Local energies of the transverse-field Ising comb

Each cell n ∈ ℤ has two spins ½, with Pauli matrices (Xₙ, Yₙ, Zₙ) and (X′ₙ, Y′ₙ, Z′ₙ), and

H = Σₙ [−ZₙZₙ₊₁ − 0.25 ZₙZ′ₙ − 2 (Xₙ + X′ₙ)].

Bound the ground-state energy per cell, e, by Barta's inequality with Jastrow functions.

Bounds are rounded outwards (lower ones down, upper ones and ⟨H⟩ up). Gaps come from the printed bounds.

No off-diagonal element in the z basis is positive. The ground state is then nonnegative, so for any ψ > 0, e is an average of the local energy Hψ/ψ per cell over configurations, and at least its minimum. A pattern lists the sites in the order 1, 1′, 2, … and repeats.

For ψ = 1 the local energy is −5.25 on ↑↑, −4.75 on ↑↓, −5 on ↑↑↑↓, −3 on ↑↑↓↑ and −61/12 on ↑↑↑↑↑↓, and a search of all patterns finds nothing lower than −5.25.

For ψ = Πₙ u^((1/2) ZₙZ′ₙ) v^((1/2) ZₙZₙ₊₁), lowering Zₙ multiplies ψ by u^(−Z′ₙ) v^(−Zₙ₋₁ − Zₙ₊₁); lowering Z′ₙ, by u^(−Zₙ) (with the values before the move).

pattern | local energy | at u = 17/16, v = 19/15
↑↑ | −1.25 − 2(u⁻¹v⁻² + u⁻¹) | −4.3056
↑↓ | −0.75 − 2(uv⁻² + u) | −4.1994
↑↑↑↓ | −1 − u⁻¹v⁻² − u⁻¹ − uv⁻² − u | −4.2525
↑↑↓↑ | 1 − u⁻¹ − u⁻¹v² − u − uv² | −4.2185
↑↑↓↓ | 0.75 − 2(u⁻¹ + u⁻¹v²) | −4.1525
↑↓↓↑ | 1.25 − 2(u + uv²) | −4.2844
↑↑↑↑↑↓ | −13/12 − (4/3)(u⁻¹v⁻² + u⁻¹) − (2/3)(uv⁻² + u) | −4.2702

Each piece of the local energy depends on at most five consecutive spins, so a configuration is a path through overlapping words, and the lowest is a cycle. The table shows a few, including the lowest from a search of them all, the pattern ↑↑, so e ≥ −4.3056.

A matrix-product state of bond dimension 8 gives e ≤ −4.1354. Each row below optimizes one factor for every product of z components of its type and of even degree. Distances count places in the order above. The factors printed above were simplified, so a row of the same type can do better. A gap is the distance to −4.1354 as a fraction of |e| ≈ 4.1354.

products | factors | e ≥ | gap | some lowest patterns | ⟨H⟩ in ψ | time
pairs, distance ≤ 1 | 2 | −5.008 | 21% | ↑↑, ↑↓ | −4.004 | 0.01 s
pairs, distance ≤ 2 | 4 | −4.246 | 2.7% | ↑↑, ↑↓, ↑↑↑↓ | −4.1326 | 0.01 s
pairs, distance ≤ 3 | 6 | −4.246 | 2.7% | ↑↑, ↑↓, ↑↑↑↓ | −4.1325 | 0.01 s
pairs, distance ≤ 4 | 8 | −4.169 | 0.81% | ↑↑↑↓, ↑↑↑↑↑↓, ↑↑↑↑↓↑ | −4.13508 | 0.06 s
pairs, distance ≤ 5 | 10 | −4.169 | 0.81% | ↑↑↑↓, ↑↑↑↑↑↓, ↑↑↑↑↓↑ | −4.13508 | 0.05 s
pairs, distance ≤ 6 | 12 | −4.154 | 0.45% | ↑↑↑↓, ↑↑↑↓↑↓, ↑↑↑↑↑↑↓↑ | not computed | 0.2 s
degree ≤ 4, distance ≤ 3 | 8 | −4.245 | 2.7% | ↑↑, ↑↓, ↓↑ | −4.1303 | 0.04 s
degree ≤ 4, distance ≤ 4 | 16 | −4.164 | 0.69% | ↑↑, ↑↓, ↓↑ | −4.13521 | 0.2 s

So local energies and that state give −4.154 ≤ e ≤ −4.1354. The lower bound comes from the optimized factors of the row “pairs, distance ≤ 6”, by a separate certificate that is not printed. For comparison, locally translation-invariant density matrices on seven spins give e ≥ −4.1443 (0.3 s), a gap of 0.0089, which is 2.1 times narrower than the 0.0186 of local energies. Altogether, with those density matrices, −4.1443 ≤ e ≤ −4.1354.